The scattering parameter of the finite-range potential ln²(r)/r in the d wave, bounded by its Born series

In the continuum in three dimensions, H = −∇² + g v(r) (ħ = 1, mass ½), with v(r) = ln²(r)/r for r < 1 and v = 0 beyond. At zero energy and ℓ = 2 the radial function R approaches r² − a/r³. How tightly do N Born terms confine a at g = 40 and g = −12.8, and what changes with ℓ = 3?

Bounds are rounded outwards (lower ones down, upper ones up), as is the limit on the eigenvalues x, but coefficients in formulas go to the nearest. Percentages, except shares of μ, come from the printed numbers.

Expand R/r² = Σ(−g)ⁿfₙ from the free solution f₀ = 1. Later orders are bounded and solve −fₙ₊₁″ − 6fₙ₊₁′/r = v fₙ with fₙ₊₁′(1) = −5fₙ₊₁(1). Then a = m₀g − m₁g² + m₂g³ − …, with mₙ = fₙ₊₁(1).

v f₀ = ln²(r)/r
f₁ = 2/5 − 43r/108 + 7r ln(r)/18 − r ln²(r)/6
m₀ = 1/540 ≈ 0.001851852
v f₁ = 2 ln²(r)/(5r) − 43 ln²(r)/108 + 7 ln³(r)/18 − ln⁴(r)/6
f₂ = 58/675 − 43r/270 + 7r ln(r)/45 − r ln²(r)/15 + 66587r²/907578 − 2063r² ln(r)/14406 + 4847r² ln²(r)/37044 − 103r² ln³(r)/1764 + r² ln⁴(r)/84
m₁ = 391/11344725 ≈ 0.00003446536
m₂ ≈ 1.214748×10⁻⁶, m₃ ≈ 5.730197×10⁻⁸, m₄ ≈ 3.162396×10⁻⁹, m₅ ≈ 1.913849×10⁻¹⁰, m₆ ≈ 1.226368×10⁻¹¹

These are moments of a positive measure μ on the eigenvalues x of the Birman–Schwinger kernel K = √v (−∇²)⁻¹ √v, and a = ∫ g dμ/(1 + gx). Here Tr K = 2/5 = 0.4 and Tr K⁵ ≈ 2.3555×10⁻⁶, which exceeds each x⁵, so 0 < x < 1/13.3. For g > −13.3, Jensen's inequality for dμ shows that (g/540)/(1 + 1564g/84035) is below a for repulsion and above it for attraction. For x dμ it gives a ≤ g/540 − (391g²/11344725)/(1 + 0.0352455g). For (1 − 13.3x)dμ, whose mean is (m₁ − 13.3m₂)/(m₀ − 13.3m₁) ≈ 0.0131394, it gives a ≥ 0.00168854g/(1 + 0.0131394g) + 0.000163311g/(1 + 10g/133). With m₀m₂ − m₁² ≈ 1.0617×10⁻⁹, m₀m₃ − m₁m₂ ≈ 6.4248×10⁻¹¹ and m₁m₃ − m₂² ≈ 4.9932×10⁻¹³, the two-point Gauss rule sharpens the first formula to (g/540 + 0.0000776012g²)/(1 + 0.0605159g + 0.000470316g²). Decimals are shown rounded, while these formulas, the Born sums and the bounds use unrounded ones. The tables use such rules for N moments, fixing nodes at the ends of the range as needed (Radau, Lobatto), and gaps are relative to a as found by direct integration.

At g = 40 the series diverges, its radius being below m₁/m₂ ≈ 28.37:
N | Born sum | lower | upper | gap
1 | 0.07407 | 0.0184 | 0.0741 | 115%
2 | 0.01893 | 0.0424 | 0.0604 | 37%
3 | 0.09667 | 0.0459 | 0.0512 | 11%
4 | −0.05002 | 0.04750 | 0.04926 | 3.6%
5 | 0.2738 | 0.04801 | 0.04861 | 1.2%
6 | −0.5101 | 0.048176 | 0.04837 | 0.40%
7 | 1.499 | 0.048233 | 0.048297 | 0.13%
Direct integration (uncertified) gives 0.048263, so the upper bound has 57% of the slack at N = 4.

At g = −12.8 the sector has no bound state, since 12.8 < 13.3:
N | Born sum | lower | upper | gap
1 | −0.02370 | −0.631 | −0.0237 | 1430%
2 | −0.02935 | −0.174 | −0.0311 | 337%
3 | −0.03190 | −0.0816 | −0.0339 | 113%
4 | −0.03344 | −0.0616 | −0.0363 | 60%
5 | −0.03452 | −0.0531 | −0.0380 | 36%
6 | −0.03536 | −0.0498 | −0.0398 | 24%
7 | −0.03605 | −0.0477 | −0.0410 | 16%
Direct integration (uncertified) gives −0.0424, so the four-term sum misses by 21% and the Gauss rule by 14%.

With ℓ = 3, R approaches r³ − a/r⁴, R/r³ = Σ(−g)ⁿfₙ, f₀ = 1 and −fₙ₊₁″ − 8fₙ₊₁′/r = v fₙ with fₙ₊₁′(1) = −7fₙ₊₁(1):
v f₀ = ln²(r)/r
f₁ = 2/7 − 73r/256 + 9r ln(r)/32 − r ln²(r)/8
m₀ = 1/1792 ≈ 0.0005580357
v f₁ = 2 ln²(r)/(7r) − 73 ln²(r)/256 + 9 ln³(r)/32 − ln⁴(r)/8
f₂ = 2157/50176 − 73r/896 + 9r ln(r)/112 − r ln²(r)/28 + 775745r²/20155392 − 84973r² ln(r)/1119744 + 8831r² ln²(r)/124416 − 169r² ln³(r)/5184 + r² ln⁴(r)/144
m₁ = 227/61725888 ≈ 3.677549×10⁻⁶
m₂ ≈ 5.104352×10⁻⁸, m₃ ≈ 1.021665×10⁻⁹
Now Tr K = 2/7 ≈ 0.28571 and Tr K³ = 14003/121522842 ≈ 0.00011523, so 0 < x < 1/20. For g > −20, 0.000544163g/(1 + 0.00548351g) + 0.0000138724g/(1 + g/20) ≤ a ≤ g/1792 − (227g²/61725888)/(1 + 0.0138798g). At g = 40 that is 0.01803 ≤ a ≤ 0.01854, around the integrated 0.018339, a gap of 2.8% instead of 11%. The Gauss rule (g/1792 + 0.0000105873g²)/(1 + 0.0255627g + 0.0000769922g²) gives a ≥ 0.018297. Numerically, the largest x is 1/25.94 instead of 1/13.93, and its share of μ 0.62% instead of 3.8%.